A bulk exciton with Rashba coupling in both bands

In effective atomic units, H = ½p² + 0.75(σ_xp_y − σ_yp_x) + 0.4(τ_xp_y − τ_yp_x) − 1/r describes the relative motion at zero total momentum, with Pauli matrices σ and τ for the two carriers and no exchange. Enclose E, the lowest level with J_z = L_z + (σ_z + τ_z)/2 = 0, even parity under x → −x combined with σ_xτ_x and odd parity in z, in the 3D continuum.

Bounds are rounded outwards (lower ones down, upper ones up), and each ε up to which W ≥ 0 is proved is rounded down. Gaps and percentages come from the printed numbers.

The mirror parity makes the two helicities equal, so the couplings add. Without the attraction, H₀ has in this sector the lowest band ½p² − √((1.15p_y)² + (1.15p_x)²). Its minimum is at |p| = 1.15, where the energy is E₀ = −1.15²/2 = −0.66125. Below, a label (m, spin) stands for its normalized projection on the mirror sector.

Absorbing the coupling into a matrix gauge field costs at most (1.3225 + 1.3225)/2, so the diamagnetic inequality in z > 0 gives E ≥ −0.125 − 1.3225 = −1.4475. Giving 0.15p² to the attraction puts its lowest level in this sector, n = 2, at −0.125/0.3. Then the band of H₀ − 0.15p² starts at −1.15²/1.4 = −529/560. Together, E ≥ −1.3614. From above, the trial function r e^(−λr) with nℓ, m, spin = 2p, 0, ↑↓ has ⟨H⟩ = 0.5λ² − 0.5λ, and λ = 0.5 gives E ≤ −0.125.

To prove E ≥ ε, show that H − ε has no negative eigenvalue. For a share t of the kinetic energy, write H − ε = [t(p² + λ²)/2 − 1/r] + W. The bracket is diagonal in the Sturmians, which are Coulomb functions with the common exponent λ and ⟨1/r⟩ = 1. Its entries are tλn − 1, with n = radial nodes + ℓ + 1, so only the first few are negative. If W ≥ 0, then W ≥ WP(PWP)⁻¹PW for any projector P (Aronszajn), and with P on a few Sturmians that leaves a finite matrix. For one function φ, with w = ⟨s, Wφ⟩ on each Sturmian s, the determinant changes sign, so that one negative eigenvalue is lifted, if ⟨φ, Wφ⟩ + Σw²/(tλn − 1) < 0. Sturmians left out of a table have w = 0.

Take t = 0.26, λ = 1.5 and ε = −1.19. Then the band of H₀ − 0.13p² starts at −1.15²/1.48 = −529/592. That is at least ε + tλ²/2 = −0.8975, so W ≥ 0. For the single Sturmian φ with nℓ, m, spin = 2p, 0, ↑↓,
  Wφ = [2.22/r + 0.065 + 0.75(σ_xp_y − σ_yp_x) + 0.4(τ_xp_y − τ_yp_x)]φ.
The table has each operator's element between s and φ at λ = 1. By scaling, w is their sum with the weights 0.065/1.5 ≈ 0.043333, 0.75 and 0.4, plus 2.22 for s = φ.
s (nℓ, m, spin) | overlap | σ_xp_y − σ_yp_x | τ_xp_y − τ_yp_x | w | tλn − 1 | w²/(tλn − 1)
2p, 0, ↑↓ | 2 | 0 | 0 | 2.307 | −0.22 | −24.19
3p, 0, ↑↓ | −1 | 0 | 0 | −0.04333 | 0.17 | 0.011
3d, 1, ↓↓ | 0 | −√2 | −√2 | −1.626 | 0.17 | 15.55
The last column and ⟨φ, Wφ⟩ = 2.307 add up to −6.3 < 0. That lifts the bracket's only negative entry, so E ≥ −1.19.

Now P takes all Sturmians with n ≤ N. The upper bound is Rayleigh–Ritz's in the same shells, with its own λ, and both are checked in interval arithmetic.
N | functions | λ | t | lower | upper | gap/binding | seconds, given λ
2 | 1 | 1.5 | 0.26 | −1.19 | −0.12 | 5.4 | 0.008
3 | 3 | 1.5 | 0.2 | −1.06 | −0.58 | 2.4 | 0.008
4 | 6 | 1.4 | 0.18 | −0.99 | −0.71 | 1.4 | 0.007
6 | 15 | 1.4 | 0.14 | −0.911 | −0.824 | 0.44 | 0.008
8 | 28 | 1.4 | 0.123 | −0.876 | −0.8512 | 0.12 | 0.01
11 | 55 | 1.4 | 0.116 | −0.8619 | −0.8593 | 0.013 | 0.02
15 | 105 | 1.4 | 0.115 | −0.860406 | −0.860315 | 4.6e-4 | 0.03
21 | 210 | 1.4 | 0.115 | −0.86035853 | −0.86035806 | 2.4e-6 | 0.07
29 | 406 | 1.4 | 0.11 | −0.86035831007 | −0.86035830972 | 1.8e-9 | 0.2
The binding energy obeys 0.19910830972 ≤ E₀ − E ≤ 0.19910831007, and relative gaps use its lower end. The earlier lower bounds fall short of the best upper one by 295% (diamagnetic inequality), 252% (shared kinetic energy) and 166% (one-function projection).

Perturbation theory from −1/8 adds −1.3225 (ℓ = 2) at second order. Its total, −1.448, is below the best lower bound by 295% of the binding energy.

Keeping only the lowest angular momenta, at N = 15 and the same λ, with t searched afresh:
max ℓ | its weight in ψ at N = 29 (uncertified) | lower | upper
1 | 0.1877 | −1.18 | −0.12
2 | 0.2710 | −1.07 | −0.61
3 | 0.2089 | −0.99 | −0.73
4 | 0.1532 | −0.945 | −0.803
5 | 0.0846 | −0.907 | −0.831

At N = 15 and λ = 1.4, a small t leaves more Sturmians with tλn < 1, and a large t makes W ≥ 0 fail sooner:
t | 1/(tλ) | W ≥ 0 is proved up to ε = | lower
0.01 | 71.4 | −0.6778 | none found
0.03 | 23.8 | −0.7112 | none found
0.06 | 11.9 | −0.7623 | −0.86096
0.115 | 6.21 | −0.8599 | −0.860406
0.23 | 3.11 | −1.0842 | −1.085

The best Ritz function's moments (uncertified), with the first trial's in brackets, are ⟨1/r⟩ ≈ 0.368 (0.250), ⟨r⟩ ≈ 3.43 (5.00), ⟨σ_xp_y − σ_yp_x⟩ ≈ −1.18 (0), ⟨τ_xp_y − τ_yp_x⟩ ≈ −1.18 (0) and ⟨σ·τ⟩ ≈ 1.00 (1.00).

Other levels, bounded the same way:
sector | level | lower | upper | level − E ≥ | ≤
J_z = 0, even mirror parity, even in z | 1 | −1.42181 | −1.42180 | −0.56146 | −0.56144
J_z = 0, odd mirror parity, even in z | 1 | −0.61163 | −0.61162 | 0.24872 | 0.24874
J_z = 1, even in z | 1 | −1.26349 | −1.26348 | −0.40314 | −0.40312

The sector's lowest level of H + g(σ_xp_y − σ_yp_x) is concave in g, and its slope is the mean ⟨σ_xp_y − σ_yp_x⟩. So the chords between lower bounds at ±g and E ≤ −0.86035830972 enclose that mean.
g | lower at g | lower at −g | mean ≥ | ≤
0.2 | −1.11495472690 | −0.64407541232 | −1.28 | −1.08
0.02 | −0.88408366617 | −0.83701629294 | −1.187 | −1.167
0.002 | −0.86271358523 | −0.85800686832 | −1.1777 | −1.1757